The best order of 5 unequal parallel dipoles on a ring

5 classical particles move on a circle of radius 1: 2 of kind A (moment q = 2), 1 of kind B (moment q = 4) and 2 of kind C (moment q = 9). A pair at chord distance r adds qq′/r³. Find the order in the ground state, and enclose its energy E₀.

Bounds, including the cost of other orders, are rounded outwards (lower ones down, upper ones up), and the closest rival's energy down and its slack up. Percentages come from the printed bounds.

Clusters first. Each pair is best off diametrically opposite, which gives AA 1 × 0.5, AB 2 × 1, AC 4 × 2.25, BC 2 × 4.5, CC 1 × 10.125. So E₀ ≥ 30.625. The sum of a triple's three such pair energies has the minimum (certified as below) AAB 3.771 (×1), AAC 7.112 (×2), ABC 11.110 (×4), ACC 20.233 (×2), BCC 28.496 (×1). Each pair lies in 3 triples, and dividing the total by 3 gives E₀ ≥ 43.79. The 5 clusters of 4, divided by 3, give 59.22.

In a fixed cyclic order a pair's angle θ stays between 0 and 2π, and with r = 2 sin(θ/2) its energy has a second derivative of at least (3/32)qq′. Under shifts δ with Σqδ = 0, the pairs' Taylor terms ½ × (3/32)qq′(δ − δ′)² add up to (39/32)Σqδ², as Σq = 26. So trial angles with net torques G (per radian) bound their whole order by E ≥ E_trial − Σ (8/39)G²/q. Take ABCAC at 0, 59, 142, 215, 288 degrees. For each later particle, a row gives the distance, the pair energy and the torque on that particle, each calculated from the angles.
A₁ | 0.985, 8.375, 22.204 | 1.891, 2.6618, 1.375 | 1.907, 0.5764, −0.273 | 1.176, 11.0797, −22.875
B₂ | 1.325, 15.4675, 26.224 | 1.956, 1.0685, 0.341 | 1.82, 5.9723, −4.083
C₃ | 1.19, 10.691, 21.672 | 1.913, 11.5773, 5.309
A₄ | 1.19, 10.691, 21.672
particle | G | slack
A₁ | −0.431 | 0.019
B₂ | −0.278 | 0.0040
C₃ | 0.618 | 0.0087
A₄ | 0.068 | 0.00047
C₅ | 0.023 | 1.2×10⁻⁵
The rows' pair energies sum to 22.6929 + 22.5083 + 22.2683 + 10.691. The minimum for ABCAC is therefore in [78.128, 78.161].

trial for ABCAC | lower | upper | gap/E₀
equal spacing | 1 | 82 | 104%
equilibrium rounded to 5° | 73.4 | 78.5 | 6.5%
equilibrium rounded to 1° | 78.128 | 78.161 | 0.042%
equilibrium rounded to 0.1° | 78.1536 | 78.1582 | 0.0059%
Measured from the final upper bound, the cluster bounds leave 61%, 44% and 24%.

The closest rival, AACBC, taken at 0, 50, 121, 205, 289, has the torques 0.316, −0.316, 0.413, 0, −0.413, so it can't go below its energy less its slack, 78.912 − 0.029 = 78.883. Certifying all 4 orders (up to rotation and reflection) at their equilibria, in interval arithmetic, took under 0.01 s.
rank | order | spacings, each to the nearest degree | E, at least
1 | ABCAC | 59, 83, 73, 73, 72 | 78.1580
2 | AACBC | 50, 71, 84, 84, 71 | 78.911
3 | ABACC | 58, 58, 71, 101, 71 | 79.66
4 | AABCC | 49, 58, 83, 100, 71 | 80.60
The first equilibrium's energy is at most 78.1581. So 78.1580 ≤ E₀ ≤ 78.1581, and the ground state is ABCAC. Any inequivalent order costs at least 0.75 more, about 0.96% of E₀.